Classical spins with off-diagonal and single-ion terms on the kagome lattice, with J₁, Γ₁, J₂ and A

The infinite kagome lattice consists of the integer points (x, y) with x and y not both even, with metric R² = x² + xy + y². Each site has a classical unit vector S in three dimensions, and each pair of class 1 has the energy J₁ S·S′ − Γ₁ n_αn_β(S_αS′_β + S_βS′_α) and each pair of class 2 has the energy J₂ S·S′. For the separation (x, y) from S to S′, n is the shortest integer vector along (x + y, −x, −y), and α, β are the axes on which n is not zero. Each site adds A(S_x + S_y + S_z)².

class | R² | example | pairs per site
1 | 1 | (1,0) to (0,1) | 2
2 | 3 | (−1,0) to (0,1) | 2

Bound the ground-state energy per site, E₀, for (J₁, Γ₁, J₂, A) = (1, −3, 1, −1), (5, −1, −3, −2), (−5, 1, −3, −1) and (3, −2, −3, 1).

Decimal bounds are rounded outwards (lower ones down, upper ones up). Gaps come from the printed bounds.

The Luttinger–Tisza method relaxes |S| = 1 on every site to ⟨|S|²⟩ = 1 on average. The energy is then a quadratic form in Fourier modes, so E₀ ≥ min λ(k), where λ is the lowest eigenvalue of Λ = ½ Σ M e^(ik·r), summed over the separations r from one sublattice to another, with M the matrix of a bond S·MS′ (and twice the single-ion matrix at r = 0). Here k·r = ux + vy, and the sublattices are those of (0,1), (1,0) and (1,1). The nonzero upper entries are
Λ(1x,1x) = Λ(1x,1y) = Λ(1x,1z) = Λ(1y,1y) = Λ(1y,1z) = Λ(1z,1z) = Λ(2x,2x) = Λ(2x,2y) = Λ(2x,2z) = Λ(2y,2y) = Λ(2y,2z) = Λ(2z,2z) = Λ(3x,3x) = Λ(3x,3y) = Λ(3x,3z) = Λ(3y,3y) = Λ(3y,3z) = Λ(3z,3z) = A
Λ(1x,2x) = Λ(1y,2y) = Λ(1z,2z) = J₁ cos(u−v) + J₂ cos(u+v)
Λ(1x,3x) = Λ(1y,3y) = Λ(1z,3z) = J₁ cos u + J₂ cos(u−2v)
Λ(1x,3y) = Λ(1y,3x) = Γ₁ cos u
Λ(1y,2z) = Λ(1z,2y) = Γ₁ cos(u−v)
Λ(2x,3x) = Λ(2y,3y) = Λ(2z,3z) = J₁ cos v + J₂ cos(2u−v)
Λ(2x,3z) = Λ(2z,3x) = Γ₁ cos v

Symmetric points of the zone, with some exact eigenvalues, are:
k₁ = (0°, 0°): −J₁ − Γ₁ − J₂, and eight more
k₂ = (90°, 0°): J₁ − Γ₁ − J₂, 0 (×2), Γ₁ + J₂ − J₁, 3A, and four more
k₃ = (−60°, 60°): (J₁ + Γ₁ − 2J₂)/2, and eight more

For (1, −3, 1, −1), the largest singular value of M is 4 in class 1 and 1 in class 2, and the single-ion term is at least −3, so term by term E₀ ≥ −2·4 − 2·1 − 3 = −13.
In floating point, λ = −7.4495, −5.4495, −4.7299 at the symmetric points. The least found is −7.4495, at k₁. A grid of N steps along each reciprocal period misses at most B(2π/N)²/8, where B sums bounds on Λ's second derivatives in those phases. With B = 5, the grids N = 8, 64, 8192 (refined only where needed, in interval arithmetic) each have the least λ = −7.44949, and so prove E₀ ≥ −7.84, −7.4556, −7.4495, in 0.3 s.
Noncoplanar spins with periods (2,0), (0,2), pointing along [214,214,−953] at (1,0); [214,−953,214] at (0,1); [−953,214,214] at (1,1), have energies per site, coupling by coupling, of (−0.72432, −5.72517, −0.72432, −0.27568) and E ≤ −7.4494. So −7.4495 ≤ E₀ ≤ −7.4494. Relative to the size of the upper bound, the gaps were 75% (terms) and 0.0013% (Luttinger–Tisza, all from the grid and rounding).

For (5, −1, −3, −2), the largest singular value of M is 6 in class 1 and 3 in class 2, and the single-ion term is at least −6, so term by term E₀ ≥ −2·6 − 2·3 − 6 = −24.
Here λ = −7.4352, −13.3723, −16.3358 at the symmetric points. The least found is −16.3358, at k₃. With B = 21/2, the grids N = 8, 64, 8192 have the least λ = −15.9977, −16.3303, −16.33578, and so prove E₀ ≥ −16.81, −16.3430, −16.3358, in 0.1 s.
Noncoplanar spins, optimized in the 9-site cell with periods (2,2), (−2,4) (directions not listed), have energies (−3.33228, 0.43727, −5.99837, −5.99891) and E ≤ −14.8922. So −16.3358 ≤ E₀ ≤ −14.8922. The gaps were 61% (terms) and 9.7% (Luttinger–Tisza).

For (−5, 1, −3, −1), the largest singular value of M is 6 in class 1 and 3 in class 2, and the single-ion term is at least −3, so term by term E₀ ≥ −2·6 − 2·3 − 3 = −21.
Here λ = −17.6748, −4.4142, −4.6794 at the symmetric points. The least found is −17.6748, at k₁. With B = 21/2, the grids N = 8, 64, 8192 each have the least λ = −17.67479, and so prove E₀ ≥ −18.49, −17.688, −17.6748.
Noncoplanar spins with periods (2,0), (0,2), pointing along [1169,1169,1126] at (1,0); [1169,1126,1169] at (0,1); [1126,1169,1169] at (1,1), have energies (−9.995379, 1.316890, −5.997227, −2.999076) and E ≤ −17.6747. So −17.6748 ≤ E₀ ≤ −17.6747. The gaps were 19% (terms) and 0.00057% (Luttinger–Tisza, all from the grid and rounding).

For (3, −2, −3, 1), the largest singular value of M is 5 in class 1 and 3 in class 2, and the single-ion term is at least 0, so term by term E₀ ≥ −2·5 − 2·3 = −16.
Here λ = −3.5616, −8, −9.7028 at the symmetric points. The least found is −9.7875, at k = (116.2°, 52.4°). With B = 10, the grids N = 8, 64, 8192 have the least λ = −9.7117, −9.7863, −9.7875, and so prove E₀ ≥ −10.49, −9.799, −9.7876, in 0.5 s. The eigenvector there would need |S|² in about the ratio 0.77 : 1 : 1 on the sublattices.
Noncoplanar spins, optimized in the 9-site cell with periods (2,2), (−2,4) (directions not listed), have energies (−2.99373, −0.72287, −5.97867, 0.00105) and E ≤ −9.6942. So −9.7876 ≤ E₀ ≤ −9.6942. The gaps were 65% (terms) and 0.96% (Luttinger–Tisza).